Is there a gap in a four-state chain with the moves 03 ↔ 21 and 11 ↔ 20?

Each site of an infinite chain has the states |0⟩, |1⟩, |2⟩, |3⟩, and H = Σhᵢ, where hᵢ acts on 2 consecutive sites as P₁ + P₂ + (1/2)P₃, with orthogonal projectors on
P₁: |03⟩ − 2|21⟩
P₂: |11⟩ − |20⟩
P₃: |32⟩
Bound Δ, the infimum of the positive spectrum over all finite defects and domain walls between zero-energy states.

All bounds are rounded outwards (lower ones down, upper ones up). The percentage width comes from the printed bounds, as does the percentage after “at least”, which is rounded down.

The moves conserve the count N(1) + 2N(2) + 3N(3). Up to period 3, the repeating patterns on which no term acts are 0, 2, 3, 01, 13, 001, 013, 023, 123 and 133.

Upper bounds. H maps a finite defect in such patterns only to other shapes and positions of it, and any positive level among these is at least Δ (z is the Bloch phase per step, tried at ±1). A search of hundreds of defects for low levels gave these examples:
- …333 2 000… and …333 11 000… form a closed class, which stays in place. On it 2H = [[2,−1], [−1,1]]. Here the lowest level is (3 − √5)/4 ≤ 0.1910.
- …333 0 333… and …333 21 333… form a closed class, which stays in place. On it 10H = [[2,−4], [−4,13]]. Here the lowest level is (15 − √185)/20 ≤ 0.06993.
- …222 1 1313… and …222 0 3131… form a closed class, which travels in steps of 2. On it 10H = [[13,−4−5z⁻¹], [−4−5z,7]]. At z = 1 the lowest level is (10 − 3√10)/10 ≤ 0.05132.
- …000 311 1313… reaches more than 1000 shapes. Keeping 3, 10, 40, 200, 1000 of them, always adding the narrowest neighbour (widths up to 4, 6, 16, 69, 336), and minimizing ⟨H²⟩/⟨H⟩, which ignores zero modes, gives Δ ≤ 1.05, 0.289, 0.0459, 0.04334, 0.04334.

On 3 sites, h₁+h₂ splits the strings on which it acts into connected classes:
003 021 (and 6 more with this spectrum): [[1,−2], [−2,4]]/5, eigenvalues 0, 1
031 211 220: [[2,−4,0], [−4,13,−5], [0,−5,5]]/10, characteristic polynomial x(5x² − 10x + 3), eigenvalues 0, (5 − √10)/5, (5 + √10)/5
032 212: [[7,−4], [−4,8]]/10, characteristic polynomial 10x² − 15x + 4, eigenvalues (15 − √65)/20, (15 + √65)/20
111 120 201: [[2,−1,−1], [−1,1,0], [−1,0,1]]/2, eigenvalues 0, 1/2, 3/2
113 203 221: [[5,−5,0], [−5,7,−4], [0,−4,8]]/10, characteristic polynomial x(10x² − 20x + 9), eigenvalues 0, (10 − √10)/10, (10 + √10)/10
132 (and 4 more with this spectrum): 1/2
303 321: [[2,−4], [−4,13]]/10, characteristic polynomial 10x² − 15x + 1, eigenvalues (15 − √185)/20, (15 + √185)/20
311 320: [[1,−1], [−1,2]]/2, characteristic polynomial 4x² − 6x + 1, eigenvalues (3 − √5)/4, (3 + √5)/4

Lower bounds. Let εₘ be the least nonzero level of m consecutive terms with open ends. Terms more than 1 apart commute, so their products are ≥ 0, and ‖h‖ ≤ 1. Squaring the block and adding its translates, as Knabe did, then gives Δ ≥ (mεₘ − 1)/(m − 1), which no length below makes positive. More flexibly, a semidefinite program makes Σᵢⱼhᵢhⱼ/(m − |i − j|) − γΣhᵢ/m + Y⊗1 − 1⊗Y ≥ 0 on the block, where Y acts on the excited states of m − 1 terms, within each class of strings that they connect. Over all translates Y cancels and only distant products are missing, so H² ≥ γH and Δ ≥ γ.
m | largest matrix | εₘ ≥ | in the class of | unknowns in Y | γ | seconds
2 | 3 | 0.0699 | 303 | 3 | fails (≈ −0.23) | 0.03
3 | 5 | 0.0570 | 0303 | 30 | none | 0.08
4 | 8 | 0.0570 | 00303 | 206 | 0.0399 | 1
5 | 13 | 0.0570 | 000303 | 1218 | 0.04299 | 7

What mattered at m = 5. Each version of that inequality is limited by a worst block state (uncertified), whose products at distance 0, 1, … add up to about the best γ, in units of its energy. With Y = 0 it has 34, 32, 19, 10, 5% of its energy on successive terms, whereas Y forces equal shares.
version | % of its energy in the leading parts of h | products by distance | γ
Y = 0 | P₂: 56, P₃: 34, P₁: 10 | 0.829, −0.941, ≈0, ≈0, ≈0 | none
no products beyond distance 1 | P₁: 41, P₃: 39, P₂: 20 | 0.804, −0.881 | none
full | P₂: 46, P₃: 35, P₁: 19 | 0.8258, −0.7924, 0.0078, 0.0016, 0.0002 | 0.04299

So 0.04299 ≤ Δ ≤ 0.04334, a width of 0.81% of the upper bound. The level ε₅ exceeds Δ by at least 31%.